Building the Kantorovich potential of seven electrons on 8 sites of a body-centred cubic lattice

A finite lattice model has seven electrons, at most two per site. With coordinates in units of 1/√3, the sites are A (3,2,0), B (2,1,1), C (0,3,1), D (2,3,1), E (1,0,2), F (1,2,2), G (0,3,3), H (2,3,3). The Coulomb pair energy 120/r is rounded to w = 120, 104, 73, 63, 60, 48 at squared distances r² = 1, 4/3, 8/3, 11/3, 4, 19/3. A pair on one site has w = 180. The mean occupations are ρ = A 1.4, B 0.9, C 0.4, D 1.1, E 0.6, F 0.7, G 0.5, H 1.4. A plan is a mixture of configurations (lists of occupied sites) with these means, and V is the least mean repulsion of any plan. No quantum state with these occupations has less.

The pair energies are
    A   B   C   D   E   F   G   H
A 180 120  63 120  60  73  48  63
B     180  73 104 120 120  60  73
C         180 104  63 120 104  73
D             180  63 120  73 104
E                 180 104  63  63
F                     180 120 120
G                         180 104
H                             180

Given any potential u on the sites, call a configuration's repulsion minus its sum of u its net energy. If c is the lowest of the 1016 net energies, averaging gives V ≥ c + Σ u_i ρ_i. Start from the Hartree potential Σ_j w_ij ρ_j, rounded: u = A 717, B 762, C 616, D 805, E 587, F 807, G 601, H 723. The lowest is ABDDEGH, with c = 1882 − 717 − 762 − 805 − 805 − 587 − 601 − 723 = −3118, so V ≥ −3118 + 5051.3 = 1933.3.

If every lowest configuration has at most k electrons in a set S, but ρ(S) > k, raising u on S by δ gains δ(ρ(S) − k), until a fuller configuration ties. Each step scans many sets for an S with a large gain. It lists the configurations that are lowest, then one that ties with them soonest and its present net energy. A site written twice counts double, and is raised by 2δ.
1. S = BCF has ρ = 2 but gets 1 from ABDDEGH. ABCDEHH has 2 there, at 1822 − 717 − 762 − 616 − 805 − 587 − 723 − 723 = −3111, so δ = 7. Now u = (717, 769, 623, 805, 587, 814, 601, 723), c = −3125, V ≥ 1940.3.
2. S = ABF has ρ = 3 but gets 2 from ABCDEHH, ABDDEGH. AADEFFH has 4 there, at 2056 − 717 − 717 − 805 − 587 − 814 − 814 − 723 = −3121, so δ = 4/2 = 2. Now u = (719, 771, 623, 805, 587, 816, 601, 723), c = −3129, V ≥ 1942.3.
3. S = CDFGH has ρ = 4.1 but gets 4 from AADEFFH, ABCDEHH, ABDDEGH. ABCDFHH has 5 there, at 2063 − 719 − 771 − 623 − 805 − 816 − 723 − 723 = −3117, so δ = 12. Now u = (719, 771, 635, 817, 587, 828, 613, 735), c = −3177, V ≥ 1943.5.
4. S = AB has ρ = 2.3 but gets 2 from AADEFFH, ABCDEHH, ABCDFHH, ABDDEGH, ABDDFGH. AABDFGH has 3 there, at 2026 − 719 − 719 − 771 − 817 − 828 − 613 − 735 = −3176, so δ = 1. Now u = (720, 772, 635, 817, 587, 828, 613, 735), c = −3179, V ≥ 1943.8.
5. S = BCEFG has ρ = 3.1 but gets 3 from AABDFGH, AADEFFH, ABCDEHH, ABCDFHH, ABDDEGH, ABDDFGH. ABBDFGH has 4 there, at 2079 − 720 − 772 − 772 − 817 − 828 − 613 − 735 = −3178, so δ = 1. Now u = (720, 773, 636, 817, 588, 829, 614, 735), c = −3182, V ≥ 1943.9.
6. S = CCEFGG has ρ = 3.1 but gets 3 from AABDFGH, AADEFFH, ABBDFGH, ABCDEHH, ABCDFHH, ABDDEGH, ABDDFGH. AADEFGH has 4 there, at 1842 − 720 − 720 − 817 − 588 − 829 − 614 − 735 = −3181, so δ = 1. Now u = (720, 773, 638, 817, 589, 830, 616, 735), c = −3185, V ≥ 1944.

The lowest configurations can now be mixed into ρ, and such a plan attains the bound:
probability | configuration | repulsion | sum of u
0.4 | ABCDEHH | 1822 | 5007
0.2 | AABDFGH | 2026 | 5211
0.1 | AADEFFH | 2056 | 5241
0.1 | AADEFGH | 1842 | 5027
0.1 | ABBDFGH | 2079 | 5264
0.1 | ABDDFGH | 2123 | 5308
Hence V = 0.4·1822 + 0.2·2026 + 0.1·2056 + 0.1·1842 + 0.1·2079 + 0.1·2123 = 1944, which is 581.27 below the mean field, ½Σ_ij w_ij ρ_i ρ_j = 2525.27. Relative to that 581.27, the gap was 1.8% initially, 0.64% after step 1, 0.086% after step 3 and 0.017% after step 5.

Since c doesn't depend on ρ, the same u is a tangent bound for every other density:
charge moved | tangent bound | exact | an optimal plan
0.2 from B to C | 1944 − 0.2·135 = 1917 | 1918.7 | 0.3 AADEFGH + 0.2 ABCDEHH + 0.2 ABCDFHH + 0.1 AACDEFH + 0.1 ABBCDGH + 0.1 ABDDFGH
0.3 from H to G | 1944 − 0.3·119 = 1908.3 | 1910.7 | 0.4 AADEFGH + 0.2 ABBCDGH + 0.1 ABBDFGH + 0.1 ABCDEFH + 0.1 ABCDEHH + 0.1 ABDDFGH
0.4 from F to E | 1944 − 0.4·241 = 1847.6 | 1860.8 | 0.4 ABCDEHH + 0.3 AABDEGH + 0.1 AADEFFH + 0.1 ABDDEGH + 0.1 ABDEFGH
0.6 from D to A | 1944 − 0.6·97 = 1885.8 | 1910.3 | 0.4 AABCEHH + 0.4 AABDFGH + 0.1 AABEFGH + 0.1 AADEFFH